Delsarte–Yudin bounds for 53 particles on the sphere S² with the inverse-cube repulsion 1/r³

N = 53 classical particles lie on the unit sphere in ℝ³, and r is the chord between two. The energy E sums 1/r³ over all 1378 pairs, and E₀ is its minimum.

Bounds are rounded outwards (lower ones down, upper ones up). Gaps come from the printed bounds.

With t = x·y = 1 − r²/2, a pair has f(t) = 1/(2 − 2t)^(3/2). The zonal polynomials of S² are P₁ = t, P₂ = (3t² − 1)/2, P₃ = (5t³ − 3t)/2, P₄ = (35t⁴ − 30t² + 3)/8, P₅ = (63t⁵ − 70t³ + 15t)/8, P₆ = (231t⁶ − 315t⁴ + 105t² − 5)/16, P₇ = (429t⁷ − 693t⁵ + 315t³ − 35t)/16, … By the addition theorem, each structure factor S_k = 1 + (2/53) Σ_pairs P_k(t) is a sum of squares. For h = Σ c_k P_k,
E = 1404.5 c₀ − 26.5 h(1) + Σ_pairs (f − h) + 26.5 Σ_(k≥1) c_k S_k,
so E₀ ≥ 1404.5 c₀ − 26.5 h(1) if h ≤ f and c₁, c₂, … ≥ 0.

Where should h touch f? The uniform moments are ⟨t^j⟩ = 0, 1/3, 0, 1/5, 0, 1/7, 0, 1/9, 0, … If S₁ to S_m vanished, a particle's 52 partners would have Σ t^j = 53⟨t^j⟩ − 1 = −1, 50/3, −1, 48/5, −1, 46/7, −1, 44/9, −1, … up to j = m. Rule m, the Gauss or Radau quadrature for these sums, puts w partners at each root t of a polynomial. As f's derivatives are nonnegative, its Hermite interpolant there is an h ≤ f. Each has c_k ≥ 0, and proves E₀ ≥ 26.5 Σ w f. The last column is the rule's own 1 + Σ w P_(m+1)(t), which no real configuration can make negative. The table skips some m, and its entries are calculated from the unrounded t and w.
m | polynomial | t (w) | f(t) | lower bound | S_(m+1)
1 | 52t + 1 | −0.019 (52) | 0.3436 | 473 | −25
2 | (t + 1)(153t − 47) | −1 (12.99), 0.307 (39.02) | 0.1250, 0.6131 | 676 | −27
3 | 147t² + 6t − 47 | −0.586 (25.95), 0.545 (26.05) | 0.1770, 1.154 | 918 | −19
4 | (t + 1)(235t² − 82t − 47) | −1 (5.76), −0.306 (26.57), 0.655 (19.67) | 0.1250, 0.2370, 1.741 | 1093 | −19
6 | (t + 1)(1435t³ − 495t² − 615t + 99) | −1 (3.23), −0.586 (16.97), 0.151 (20.07), 0.781 (11.73) | 0.1250, 0.1769, 0.4517, 3.443 | 1400 | −15
7 | 1295t⁴ + 140t³ − 1050t² − 60t + 99 | −0.865 (8.94), −0.359 (16.78), 0.302 (16.84), 0.815 (9.44) | 0.1388, 0.2230, 0.6056, 4.449 | 1514 | −12
9 | 1764t⁵ + 315t⁴ − 1820t³ − 210t² + 360t + 15 | −0.910 (6.01), −0.558 (12.16), −0.041 (14.5), 0.480 (12.39), 0.851 (6.95) | 0.1339, 0.1818, 0.3329, 0.9418, 6.141 | 1647.2 | −8.5
11 | 3927t⁶ + 1386t⁵ − 4725t⁴ − 1260t³ + 1365t² + 210t − 55 | −0.938 (4.15), −0.690 (8.78), −0.300 (11.52), 0.148 (11.83), 0.563 (9.77), 0.864 (5.96) | 0.1310, 0.1609, 0.2386, 0.4500, 1.223, 7.032 | 1692.6 | −3.0
12 | (t + 1)(4719t⁶ + 594t⁵ − 5445t⁴ − 540t³ + 1485t² + 90t − 55) | −1 (0.87), −0.882 (5.2), −0.617 (8.69), −0.243 (10.85), 0.178 (11.14), 0.572 (9.39), 0.865 (5.87) | 0.1250, 0.1370, 0.1720, 0.2552, 0.4748, 1.263, 7.113 | 1695.7 | 3.6
At m = 13, the rule has a root outside (−1, 1). Rule 12 has S₁₄ = 13, S₁₅ = −4.0, S₁₆ = −2.6, S₁₇ = 0.78, S₁₈ = 0.038.

For an explicit h of degree 6, round the nodes to −1, −0.6, −0.6, 0.2, 0.2, 0.8, 0.8 (doubled where h is tangent). Calculated unrounded and shown to 4 decimals, f's divided differences are
order 0: 0.125, 0.1747, 0.1747, 0.4941, 0.4941, 3.9528, 3.9528
order 1: 0.1242, 0.1638, 0.3993, 0.9264, 5.7646, 29.6464
order 2: 0.0989, 0.2944, 0.659, 8.0635, 39.803
order 3: 0.1629, 0.4558, 5.289, 52.8991
order 4: 0.244, 3.4523, 34.0072
order 5: 1.7824, 21.8249
order 6: 11.1348
h = 0.125 + 0.1242(t + 1) + 0.0989(t + 1)(t + 0.6) + 0.1629(t + 1)(t + 0.6)² + 0.244(t + 1)(t + 0.6)²(t − 0.2) + 1.7824(t + 1)(t + 0.6)²(t − 0.2)² + 11.1348(t + 1)(t + 0.6)²(t − 0.2)²(t − 0.8)
= 0.247 + 1.2901t + 1.0761t² − 6.4391t³ − 4.5647t⁴ + 12.9171t⁵ + 11.1348t⁶
= 1.2835 + 2.9625 P₁ + 3.4112 P₂ + 3.1653 P₃ + 2.4272 P₄ + 1.6403 P₅ + 0.7712 P₆.
Here f − h = (t + 1)(t + 0.6)²(t − 0.2)²(t − 0.8)² f⁽⁷⁾(ξ)/5040 ≥ 0, h(1) = 15.661 and E₀ ≥ 1387.

Rule 12 violates S₁₅ ≥ 0. Linear programs go further, with h ≤ f proved in interval arithmetic.
degree | k > 12 held at S_k ≈ 0 | nearest shells t (w) with w ≥ 0.01, uncertified | lower bound | next S_k ≤ −0.002 (k ≤ 34) | seconds
15 | 15 | 0.182 (11.03), 0.573 (9.36), 0.865 (5.86) | 1695.9 | S₁₆ = −6.7 | 0.1
16 | 15, 16 | 0.195 (10.49), 0.575 (9.24), 0.865 (5.85) | 1696.4 | S₁₇ = −6.3 | 0.1
17 | 15, 16, 17 | 0.228 (8.59), 0.579 (9.01), 0.865 (5.83) | 1697.0 | S₁₈ = −6.1 | 0.1
18 | 15, 16, 17, 18 | 0.304 (4.93), 0.585 (8.6), 0.866 (5.8) | 1697.7 | S₁₉ = −5.7 | 0.1
34 | 15, 16, 17, 18, 19, 20, 21, 22, 25, 26, 29, 30, 31, 32, 33, 34 | 0.503 (5.2), 0.621 (4.96), 0.866 (5.71) | 1699.2 | – | 0.2

The best of 1000 numerical descents has, numerically, the point group C2v and 17 kinds of site, with t from −1 to 0.889. Its verified energy gives 1699.2 ≤ E₀ ≤ 1711.0. Relative to the upper bound, the gap is 72% at degree 1, 60% at 2, 46% at 3, 36% at 4, 18% at 6, 12% at 7, 3.7% at 9, 1.1% at 11, 0.89% at 12, 0.88% at 15, 0.85% at 16, 0.82% at 17, 0.78% at 18 and 0.69% at 34.

Of the remaining gap of 11.8, Σ (f − h) supplies 46.9% (all shares are uncertified, and from unrounded values). Here the trial's pairs are assigned to the relaxed optimum's nearest shell in t, for the first 7 of 15:
r | partners, relaxed | partners, trial | share of gap
0.517 | 5.71 | 5.89 | 45.6%
0.871 | 4.96 | 5.13 | 0.9%
0.997 | 5.20 | 5.4 | 0.4%
1.271 | 7.98 | 7.51 | under 0.1%
1.401 | 4.06 | 2.98 | under 0.1%
1.472 | 0.50 | 2.26 | under 0.1%
1.591 | 6.58 | 4.68 | under 0.1%
The S_k supply 53.1%, with 17.3% from those that the next table leaves out. Forbidding P_k at degree 34 adds the last column to the relative gap. A 0 means zero within the solvers' tolerance.
k | c_k | relaxed S_k | trial S_k | share of gap | loss
1 | 4.55 | 0 | 1.7×10⁻⁷ | under 0.1% | 86%
2 | 5.78 | 0 | 0.00037 | 0.5% | 68%
8 | 1.82 | 0 | 0.011 | 4.7% | 8.7%
9 | 1.10 | 0 | 0.036 | 9.1% | 5.2%
10 | 0.574 | 0 | 0.032 | 4.2% | 2.6%
11 | 0.240 | 0 | 0.017 | 1.0% | 1.0%
12 | 0.0641 | 0 | 0.97 | 14.1% | 0.044%
13 | 0 | 7.2 | 6.3 | 0% | 0
14 | 0 | 4.3 | 3.2 | 0% | 0
15 | 0.0244 | 0 | 0.39 | 2.2% | 0.10%

No slack term can exceed the gap, so a ground state has every r ≥ 0.31 (by interval bounds on the last f − h; the trial's least is 0.471) and S₁ ≤ 11.8/(26.5c₁) ≤ 0.098, or |Σx| ≤ 2.3.